An organic radical with 21 nuclei, in a field

An electron spin 1/2 has H = 200 Sᶻ + Σ A S·I (model values, MHz) with 4 × ¹H (I = 1/2, A = 15), 1 × ²H (I = 1, A = 12), 6 × ²H (I = 1, A = 8), 9 × ¹H (I = 1/2, A = −30) and 1 × ³¹P (I = 1/2, A = −40). Bound the lowest energy E at M = Sᶻ + Σ Iᶻ = −11/2, −1/2 and 21/2.

Bounds are rounded outwards (lower ones down, upper ones up), and the pieces' minima and the coefficients in Hψ/ψ are rounded down. Gains and percentages come from the printed bounds.

A star of bonds has no sign problem, so by Perron–Frobenius each group's total spin K is maximal in the lowest state, K = (2, 1, 6, 9/2, 1/2). Give each a piece A S·K + βSᶻ − μm, with m = Sᶻ + Kᶻ. These sum to H − μM if Σβ = 200 + 4μ, and then E ≥ μM + the sum of their minima. Their lower Breit–Rabi levels are −A/4 − μm − ½√(A²(K+½)² + 2Aβm + β²), or AK/2 ± β/2 − μm in the stretched states m = ±(K+½). With μ = 0, β = (87, 56, 57, 0, 0) gives E ≥ −60.518 − 35.141 − 54.367 − 67.500 − 10.000 = −227.526 at every M.

Barta's bound is E ≥ min Hψ/ψ for any ψ > 0, with the off-diagonal elements made negative. View a group as 2K qubits with n up, and take ψ = Π zⁿ. To the diagonal energy, flip-flops add −Σ|A|z(2K − n)/2 with the electron up, and −Σ|A|n/(2z) with it down.

M = −11/2. The basis state Sᶻ = −1/2, Kᶻ = (2, 1, −3, −9/2, −1/2) gives E ≤ −(200 + 15×2 + 12×1 − 8×3 + 30×9/2 + 40×1/2)/2 = −186.5. With μ = −4.9 the minima are:
  A = 15, β = 55, at m = 3/2: −3.75 + 7.35 − ½√(37.5² + 2475 + 55²) ≥ −37.952
  A = 12, β = 38, at m = 1/2: −3 + 2.45 − ½√(18² + 456 + 38²) ≥ −24.130
  A = 8, β = 134, at m = −9/2: −2 − 22.05 − ½√(52² − 9648 + 134²) ≥ −76.520
  A = −30, β = −38, at m = −5 (stretched): −67.5 + 19 − 24.5 ≥ −73.000
  A = −40, β = −8.6, at m = −1 (stretched): −10 + 4.3 − 4.9 ≥ −10.600
So E ≥ −37.952 − 24.130 − 76.520 − 73.000 − 10.600 + 26.95 = −195.252. With z = (2.98, 2.98, 1.46, 0.69, 0.768), Hψ/ψ is at least:
  electron up, Σn = 8: −171.25 + 29.85n₁ + 23.88n₂ + 9.84n₃ − 4.65n₄ − 4.64n₅, least at (0, 0, 0, 8, 0): −208.45
  electron down, Σn = 9: −132.5 − 10.017n₁ − 8.014n₂ − 6.74n₃ − 6.74n₄ − 6.042n₅, least at (4, 2, 3, 0, 0): −208.816
So E ≥ −208.816 by Barta. Diagonalizing 360 states certifies [−190.930, −190.929], with ⟨Kᶻ⟩ ≈ (1.64, 0.69, −2.49, −4.37, −0.48).

M = −1/2. The basis state Sᶻ = −1/2, Kᶻ = (2, 1, 2, −9/2, −1/2) gives E ≤ −(200 + 15×2 + 12×1 + 8×2 + 30×9/2 + 40×1/2)/2 = −206.5. With μ = −3.5 the minima are:
  A = 15, β = 58, at m = 3/2: −3.75 + 5.25 − ½√(37.5² + 2610 + 58²) ≥ −41.455
  A = 12, β = 39, at m = 1/2: −3 + 1.75 − ½√(18² + 468 + 39²) ≥ −25.297
  A = 8, β = 124, at m = 3/2: −2 + 5.25 − ½√(52² + 2976 + 124²) ≥ −69.304
  A = −30, β = −29, at m = −5 (stretched): −67.5 + 14.5 − 17.5 ≥ −70.500
  A = −40, β = −6, at m = −1 (stretched): −10 + 3 − 3.5 ≥ −10.500
So E ≥ −41.455 − 25.297 − 69.304 − 70.500 − 10.500 + 1.75 = −215.306. With z = (2.9, 2.9, 2.8, 1, 1), Hψ/ψ is at least:
  electron up, Σn = 13: −278.7 + 29.25n₁ + 23.4n₂ + 15.2n₃, least at (0, 0, 3, 9, 1): −233.1
  electron down, Σn = 14: −132.5 − 10.087n₁ − 8.069n₂ − 5.429n₃, least at (4, 2, 8, 0, 0): −232.418
So E ≥ −233.1 by Barta. Diagonalizing 575 states certifies [−210.502, −210.501], with ⟨Kᶻ⟩ ≈ (1.83, 0.87, 2.17, −4.41, −0.49).

M = 21/2. The basis state Sᶻ = −1/2, Kᶻ = (2, 1, 6, 5/2, −1/2) gives E ≤ −(200 + 15×2 + 12×1 + 8×6 − 30×5/2 + 40×1/2)/2 = −117.5. With μ = 14.3 the minima are:
  A = 15, β = 11, at m = 3/2: −3.75 − 21.45 − ½√(37.5² + 495 + 11²) ≥ −47.685
  A = 12, β = 13, at m = 1/2: −3 − 7.15 − ½√(18² + 156 + 13²) ≥ −22.888
  A = 8, β = −13, at m = 11/2: −2 − 78.65 − ½√(52² − 1144 + 13²) ≥ −101.441
  A = −30, β = 202.2, at m = 1: 7.5 − 14.3 − ½√(150² − 12132 + 202.2²) ≥ −119.996
  A = −40, β = 44, at m = 0: 10 − ½√(40² + 44²) ≥ −19.733
So E ≥ −47.685 − 22.888 − 101.441 − 119.996 − 19.733 + 150.15 = −161.593. With z = (6.26, 8.07, 12.6, 4.63, 2.43), Hψ/ψ is at least:
  electron up, Σn = 24: −1430.59 + 54.45n₁ + 54.42n₂ + 54.4n₃ + 54.45n₄ + 28.6n₅, least at (4, 2, 12, 5, 1): −150.3
  electron down, Σn = 25: −132.5 − 8.699n₁ − 6.744n₂ − 4.318n₃ + 11.76n₄ + 11.769n₅, least at (4, 2, 12, 7, 0): −150.28
So E ≥ −150.3 by Barta. Diagonalizing 79 states certifies [−143.242, −143.241], with ⟨Kᶻ⟩ ≈ (1.95, 0.98, 5.95, 2.03, −0.01).

Each bound's distance from the upper end of E's enclosure, relative to that end's gain below the basis state. The last two bounds optimize a log ψ that is quadratic in the n's:
M | gain | pieces | Barta | quadratic, lower | quadratic, upper
−11/2 | 4.429 | 97.6% | 404% | −191.86 (21%) | −190.900 (0.65%)
−1/2 | 4.001 | 120% | 565% | −211.41 (23%) | −210.476 (0.62%)
21/2 | 25.741 | 71% | 27% | −144.09 (3.3%) | −143.232 (0.035%)